A Delsarte–Yudin test of an eigenspace embedding of the dual polar graph of O⁺(6, 3) as a ground state of 1/(r² + 2) on S³⁸

N = 80 classical particles lie on the unit sphere in ℝ³⁹, and r is the chord between two. The energy E sums 1/(r² + 2) over all 3160 pairs, and E₀ is its minimum. The candidate is the vertices of the dual polar graph of O⁺(6, 3), which is distance-regular with intersection array {13, 12, 9; 1, 4, 13}, projected on the eigenspace −3 of its adjacency matrix and normalized.

Bounds are rounded outwards (lower ones down, upper ones up). Unlike other decimals, differences from a bound (also as percentages) use its printed value, and shares of the slack are rounded so that they add up.

A vertex has 13, 39, 27 others at graph distances 1, 2, 3. The eigenvalue equation for the inner products t_i at distance i reads 13t₁ = −3, 1 + 12t₂ = −3t₁, 4t₁ + 9t₃ = −3t₂, so they are −3/13, −1/39, 1/9. Their squares sum to 80/39 over all vertices, which confirms the dimension 80/(80/39) = 39.

With t = x·y = 1 − r²/2, a pair has f(t) = 1/(4 − 2t). The zonal polynomials of S³⁸ are P₁ = t, P₂ = (39t² − 1)/38, P₃ = (41t³ − 3t)/38, P₄ = (1763t⁴ − 246t² + 3)/1520, P₅ = (387t⁵ − 86t³ + 3t)/304, … Decimals are calculated from unrounded values, and then rounded.
t | partners n | f | P₂ | P₃ | P₄ | P₅
−3/13 | 13 | 13/58 | 7/247 | 207/41743 | −1821/542659 | 2583/7054567
−1/39 | 39 | 39/158 | −1/39 | 119/59319 | 4321/2313441 | −0.00024828
1/9 | 27 | 9/34 | −7/513 | −101/13851 | 1/6561 | 91/124659
So E/N = ½ Σ n f = 1533533/155788. The candidate's structure factors S_k = 1 + Σ n P_k are S₁ = 0, S₂ = 0, S₃ = 82000/86697, S₄ = 1.0333, S₅ = 1.0148, so it's a 2-design. Any configuration's S_k are sums of squares, and for h = Σ c_k P_k,
2E/N = 80c₀ − h(1) + Σ n (f − h) + Σ_(k≥1) c_k S_k.
A bound needs h ≤ f and c₁, c₂, … ≥ 0.

Interpolating f at its own −3/13, −3/13, −1/39, −1/39, 1/9, 1/9 gives Newton coefficients 13/58, 169/1682, 6591/132878, 0.02448701, 0.01296371, 0.006863141, and h = 0.251632 + 0.1273468 P₁ + 0.06303366 P₂ + 0.03040148 P₃ + 0.01355386 P₄ + 0.005391201 P₅. It proves E₀/N ≥ 9.81960, and misses the candidate by (c₃S₃ + c₄S₄ + c₅S₅)/2 ≈ 0.0241.

In an ideal 3-design, the 79 partners would have Σt = −1, Σt² = 41/39, Σt³ = −1. Gauss quadrature puts them at the roots of 780t² + 741t − 1, that is at −0.9513, 0.0013, with weights 1.16, 77.84. Let h touch f nearby. The divided differences of f at −14/15, −14/15, 0, 0 are
order 0: 15/88, 15/88, 1/4, 1/4
order 1: 225/3872, 15/176, 1/8
order 2: 225/7744, 15/352
order 3: 225/15488
Newton's products expand as
t + 14/15 = 14/15 + P₁
(t + 14/15)² = 2623/2925 + (28/15) P₁ + (38/39) P₂
(t + 14/15)²t = 28/585 + (8711/9225) P₁ + (1064/585) P₂ + (38/41) P₃
So h = 25313/100672 + (80051/635008) P₁ + (2755/50336) P₂ + (4275/317504) P₃. The slack f − h = (225/15488)(t + 14/15)²t²/(2 − t) is nonnegative on [−1, 1). Hence E₀/N ≥ (80c₀ − h(1))/2 = (80 × 25313/100672 − 6903/15488)/2, and
9.83476 ≤ E₀/N ≤ 9.84372.

These bounds differ by 0.00896, which is 9.4% of the 0.0958 saved over random positions. Of the slack, 12.4% comes from t = −3/13, 0.9% from t = −1/39, 15.6% from t = 1/9 and 71.1% from S₃. The candidate is not a ground state: numerical descent reaches a verified E/N ≤ 9.83494, which is below the candidate's E/N by 0.00878, or 98% of the gap. So 9.83476 ≤ E₀/N ≤ 9.83494.

Lower degrees give 9.812 (degree 1, contacts at −0.013) and 9.8344 (degree 2, contacts at −1, 0.001).